Weighted clusters for the spin-1/2 XXZ model in a field on a five-coordinated tetragonal net, J = (1, 1, 1), Δ = 2, h = 2

Spins 1/2 sit on an infinite five-coordinated tetragonal net. Its 3D cell has four sites (A1 to A4), and A4(1,0,−1) is A4 shifted by (1,0,−1) cells. Each cell's ten bonds form three symmetry classes:
class 1, J₁ = 1: A1–A4(1,0,−1), A2–A3(1,2,1) (making dimers)
class 2, J₂ = 1: A1–A4(1,0,0), A1–A4(0,0,−1), A2–A3(0,1,0), A2–A3(1,1,1) (making chains)
class 3, J₃ = 1: A1–A2, A1–A3, A2–A4, A3–A4 (making squares)
H = Σ J (SˣᵢSˣⱼ + SʸᵢSʸⱼ + Δ SᶻᵢSᶻⱼ) − h Σ Sᶻᵢ counts each bond once, with Δ = 2, h = 2 and ħ = 1. Bound the ground-state energy per site, e.

Bounds are rounded outwards (lower ones down, upper ones up). Unless stated otherwise, gaps and percentages come from the printed numbers.

Let t₁, t₂, t₃ be the means of ⟨SˣSˣ + SʸSʸ⟩ over each class, z₁, z₂, z₃ those of ⟨SᶻSᶻ⟩ over each class and m that of ⟨Sᶻ⟩ over the sites. Then e = 0.5 t₁ + t₂ + t₃ + z₁ + 2z₂ + 2z₃ − 2m. Let each bond take the field 0.4 |J| from each end. One bond splits by its total Sᶻ, with levels −1, 0, 0.1, 0.9. Term by term, e ≥ −(5/2) × 1 = −2.5000.

Any state bounds e from above. These repeat a unit along the given cell vectors, perhaps with commuting or disjoint gates on top, so that interval arithmetic can evaluate them on the infinite lattice.
optimized unit | repeated by | e ≤
16 unentangled spins | (2,2,0) (1,0,1) (0,1,1) | −0.8756
16 spins with 40 commuting gates exp(−iθSᶻSᶻ), one a bond, in local axes | (2,2,0) (1,0,1) (0,1,1) | −0.9860
one 16-site cluster | (2,2,0) (1,0,1) (0,1,1) | −0.9439
one 16-site cluster joined by four 4-site gates | (2,2,0) (1,0,1) (0,1,1) | −0.9733

For Anderson's cluster bound, spread one cell's total couplings, 2 for t₁, 4 for t₂, 4 for t₃, 4 for z₁, 8 for z₂, 8 for z₃ and −8 for m, over the matching terms in a cluster, to make an operator W. Averaged over its symmetry copies, ⟨W⟩ = 4e in the ground state, so e ≥ λ/4 for its lowest eigenvalue λ. The weights can be tuned, and other terms added with weights that cancel over equivalent places, since neither changes that average. These are five of 38 clusters tried with tuned weights, each the best trade-off of bound and simplicity in its size range, except IV, picked as a weaker contrast:
I, a pentagon with two of its 14 neighbours: A1, A2, A4, A1(−1,0,0), A4(0,0,−1), A3, A3(0,1,0)
II, A1 with its five neighbours and three further sites: A1, A4(1,0,−1), A2, A3, A4, A4(1,0,0), A4(0,0,−1), A1(−1,0,0), A1(0,0,1)
III, a class-2 bond with its eight neighbours and two further sites: A1, A4(1,0,0), A4(0,0,−1), A1(1,0,1), A1(0,0,1), A4(1,0,−1), A4, A1(1,0,0), A2, A3, A2(1,0,0), A3(1,0,0)
IV, a class-1 bond with four of its eight neighbours and six further sites: A1, A4(1,0,−1), A1(1,0,0), A1(0,0,−1), A4(1,0,0), A4(0,0,−1), A2(1,0,0), A2(0,0,−1), A3(1,0,0), A3(0,0,−1), A2(0,−1,−1), A3(1,1,0)
V, a class-2 bond with its eight neighbours and four further sites: A1, A4(1,0,0), A4(0,0,−1), A1(1,0,1), A1(0,0,1), A4(1,0,−1), A4, A1(1,0,0), A1(−1,0,0), A4(2,0,0), A2, A3, A2(1,0,0), A3(1,0,0)

The table has certified lower bounds on e, with the number of free weights in brackets. The gap is from a row's best bound to the best trial state's energy, relative to that energy's magnitude, 0.9860.
cluster | sites | bonds by class | equal weights | tuned weights | added pair terms | added three-site terms | gap | seconds
I | 7 | 1+3+4 | −1.5001 | −1.3592 (8) | −1.2973 (16) | −1.2906 (58) | 31% | 0.8
II | 9 | 3+4+4 | −1.6206 | −1.2062 (11) | −1.1281 (21) | −1.1142 (74) | 13% | 4
III | 12 | 2+5+8 | −1.5999 | −1.1980 (10) | −1.1109 (22) | −1.0932 (89) | 11% | 23
IV | 12 | 2+8+8 | −1.2349 | −1.2255 (1) | none free | none free | 24% | 2
V | 14 | 4+7+8 | −1.4818 | −1.1693 (15) | −1.1021 (37) | not run | 12% | 23
On III, tuned weights close 65% of the gap from −1.5999, added pair terms 14% and added three-site terms 2.9%. The 9 sites of II beat the 12 of IV by 0.1113.

Number the sites of III from 1 to 12. Each row's terms share its weight evenly.
for | terms | equal weight | mean in a ground state of that W | tuned weight
t₁ | 1–6, 2–5 | 2 | −0.192 | 2
t₂ | 1–2 | 0.8 | −0.022 | 1.572
t₂ | 1–3, 2–4 | 1.6 | −0.242 | 1.933
t₂ | 5–7, 6–8 | 1.6 | −0.184 | 0.495
t₃ | 1–9, 1–10, 2–11, 2–12 | 2 | −0.099 | 3.146
t₃ | 7–9, 7–10, 8–11, 8–12 | 2 | −0.139 | 0.854
z₁ | 1–6, 2–5 | 4 | −0.193 | 4
z₂ | 1–2 | 1.6 | 0.119 | 4.595
z₂ | 1–3, 2–4 | 3.2 | −0.214 | 1.134
z₂ | 5–7, 6–8 | 3.2 | −0.209 | 2.271
z₃ | 1–9, 1–10, 2–11, 2–12 | 4 | −0.179 | 5.104
z₃ | 7–9, 7–10, 8–11, 8–12 | 4 | −0.213 | 2.896
m | 1, 2 | −4/3 | −0.357 | −4.609
m | 3, 4 | −4/3 | 0.426 | −0.339
m | 5, 6 | −4/3 | 0.412 | −0.755
m | 7, 8 | −4/3 | −0.413 | −0.727
m | 9, 10, 11, 12 | −8/3 | 0.466 | −1.57
Equal weights let m be −0.413 on site 7 but 0.466 on the equivalent site 9. Tuning gives these two terms the weights −0.36 and −0.39, and both means become 0.086 in a mixture of the tuned W's lowest states. For total Sᶻ = −1, 0, 1, 2, 3, W's lowest levels are −4.7922, −4.7376, −4.7922, −4.7916, −4.5519, and no other sector goes below the least of them. With these rounded weights, interval Cholesky factorization proves W ≥ −4.7923, so e ≥ −1.1981. The table's −1.1980 comes from a separate certificate, with the weights tuned to seven decimals.

That optimum still tells apart operators that the lattice makes equivalent. Added terms equalize the sets (a), (b) and (c) in turn, each the best of up to four tried, using four of the twelve further free weights.
set | added terms | mean just before its turn | weight
(a) | Sᶻ₁Sᶻ₇, Sᶻ₂Sᶻ₈ | 0.045 | −1.47
(a) | Sᶻ₉Sᶻ₁₀, Sᶻ₁₁Sᶻ₁₂ | 0.183 | 1.47
(b) | SˣSˣ + SʸSʸ on 1–11, 1–12, 2–9, 2–10 | 0.062 | −0.46
(b) | SˣSˣ + SʸSʸ on 3–9, 3–10, 4–11, 4–12 | 0.137 | 1.15
(b) | SˣSˣ + SʸSʸ on 5–9, 5–10, 6–11, 6–12 | −0.021 | −0.69
(c) | SˣSˣ + SʸSʸ on 1–7, 2–8 | 0.037 | −0.57
(c) | SˣSˣ + SʸSʸ on 9–10, 11–12 | 0.171 | 0.57
The 17 earlier weights are now 2, 1.49, 2.25, 0.26, 3.67, 0.33, 4, 4.93, 0.65, 2.42, 5.3, 2.7, −4.49, −0.25, −0.73, −0.68, −1.85. With this rounding, W ≥ −4.5402, so e ≥ −1.1351, a gain of 0.063. With unrounded weights, the three steps bring 43.8%, 31.5% and 24.7% of the gain. The table's −1.1109 comes from a separate certificate, with all 22 free weights tuned to seven decimals.

The best lower bound is the table's entry for III with added three-site terms, whose certificate isn't printed. So −1.0932 ≤ e ≤ −0.9860, which is 0.1104 to 0.2176 below the unentangled state's −0.8756. Diagonalizing 16 sites with periods (1,1,2) (1,1,0) (1,−1,0) gives an uncertified −0.9195, which the upper bound rules out for the infinite lattice.
uncertified mean | optimum of cluster III | best trial state | difference × coefficient in e
t₁ | −0.1575 | −0.0920 | 0.0328
t₂ | −0.1443 | −0.0920 | 0.0523
t₃ | −0.1479 | −0.0940 | 0.0539
z₁ | −0.1156 | −0.1062 | 0.0094
z₂ | −0.1066 | −0.1062 | 0.0008
z₃ | −0.1165 | −0.1172 | −0.0014
m | 0.0802 | 0.1006 | −0.0408
The last column adds up to 0.1070, which differs from cluster III's gap of 0.1072 owing to rounding.

Retuning cluster III, without added terms, at other values of h gives these bounds, beside some of its uncertified means:
h | e ≥ | m
0.5 | −1.1070 | 0.03
1 | −1.1277 | 0.05
1.5 | −1.1588 | 0.07
2.5 | −1.2441 | 0.10
3 | −1.2965 | 0.11
4 | −1.4232 | 0.14
Used as a trial state at another h, the original ground state has energy e + (−m)(h − 2), which can't be below that row's bound. Since e ≤ −0.9860, h = 4 gives m ≤ (−1.4232 + 0.9860)/(−2) ≤ 0.219 and h = 0.5 gives m ≥ (−1.1070 + 0.9860)/1.5 ≥ −0.081.